(A + E)⊗e pseudo-Jahn–Teller model: lowest level of a sector

A level |s⟩ (σz = −1) and two degenerate levels |i⟩ (σz = +1) are mixed by two degenerate vibrations aᵢ. Their number of quanta, N = Σaᵢ†aᵢ, has no cut-off, and in units of one quantum
H = N + 2.5σz + 0.2Σᵢ(|s⟩⟨i| + |i⟩⟨s|)(aᵢ + aᵢ†).
Enclose the lowest energy E among the states that H connects to |s⟩ with no quanta.

Bounds are rounded outwards (lower ones down, upper ones up). Gaps, misses and percentage errors come from the printed numbers.

Rotations and reflections leave one state for each N: (Σaᵢ†²)ʲ on the starting state for N = 2j, and Σaᵢ†|i⟩⟨s| on that for N = 2j+1. Raising an |s⟩ state gives Σaᵢaᵢ† = N + 2 as the squared norm, and lowering it gives N. In this chain d(n) = ⟨n|H|n⟩ and β(n) = ⟨n−1|H|n⟩², counting sites from 0.
d(2j) = 2j − 2.5, β(2j) = 0.04(2j).
d(2j+1) = (2j+1) + 2.5 = 2j + 3.5, β(2j+1) = 0.04(2j+2).
Thus d = −2.5, 3.5, −0.5, 5.5, 1.5, 7.5, 3.5, 9.5, … and β = 0, 0.08, 0.08, 0.16, 0.16, 0.24, 0.24, 0.32, ….

For any weight q > 0, a link can lower the energy by at most qψ(n)² + (β/q)ψ(n−1)², by a completed square. So H ≥ diag R, with R(n) = d(n) − q(n) − β(n+1)/q(n+1) and q(0) = 0. The weights q(2j) = 2j and q(2j+1) = 2j+2 give
R(2j) = 2j − 2.5 − 2j − 0.04 = −2.54,
R(2j+1) = 2j + 3.5 − (2j+2) − 0.04 = 1.46.
So R = −2.54, 1.46, −2.54, 1.46, −2.54, … and E ≥ R(0) = −2.54.

Now keep sites 0 to 3 exact. For the tail, q(2j) = 0.8(2j) and q(2j+1) = 0.8(2j+2) give
R(2j) = 2j − 2.5 − 0.8(2j) − 0.05 = 0.4j − 2.55,
R(2j+1) = 2j + 3.5 − 0.8(2j+2) − 0.05 = 0.4j + 1.85.
Beyond site 3, R(n) ≥ R(4) = −1.75 ≥ x = −2.5135, so there the pivots of H − x, eliminated inwards by p(n) = d(n) − x − β(n+1)/p(n+1), are at least q(n). From q(4) = 3.2, rounding down:
p(3): 8.0135 − 0.16/3.2 → 7.9635
p(2): 2.0135 − 0.16/7.9635 → 1.9934
p(1): 6.0135 − 0.08/1.9934 → 5.9733
p(0): 0.0135 − 0.08/5.9733 → 0.0001
All are positive, so E ≥ −2.5135. The state ψ = (20, −1) has Σψ² = 401 and Σdψ² = −1000 + 3.5 = −996.5, and the links subtract 2(20√0.08) ≥ 11.313, so ⟨H⟩ ≤ (−996.5 − 11.313)/401 ≤ −2.5132.

The coupling lowers the level by S = d(0) − E ≈ 0.0134. Each row is a separate certificate, whose pivots keep more digits than the worked ones.
last site kept | lower (pivots) | upper (chain cut there) | gap/S | time
1 | −2.51342 | −2.51330 | 0.0090 | 3 ms
2 | −2.5133944 | −2.5133921 | 1.7e-4 | 3 ms
3 | −2.5133930248 | −2.5133930190 | 4.3e-7 | 3 ms

The bound −2.54 misses by 199% of S, of which 34% is ⟨R⟩ − R(0) and 66% the dropped squares. Uncertified, ⟨N⟩ ≈ 0.00233 and ⟨σz⟩ ≈ −0.996.

Second-order perturbation theory about site 0 gives −2.5 − 0.08/6 ≈ −2.51333333, which is too high by 0.45% of S. Fourth order adds (0.08/6²)(0.08/6 − 0.08/2) ≈ −0.00005926, and the sum, −2.51339259, is too high by 0.0032% of S.

With the couplings scaled by λ, new round weights, and the miss and S taken from each row's upper bound:
λ | bound from the least R | E | its miss/S
0.25 | −2.502500 | [−2.500834, −2.500833] | 200%
0.5 | −2.51000 | [−2.50334, −2.50333] | 200%
1.5 | −2.5900 | [−2.5304, −2.5303] | 197%
2 | −2.6600 | [−2.5544, −2.5543] | 195%
3 | −2.860 | [−2.626, −2.625] | 188%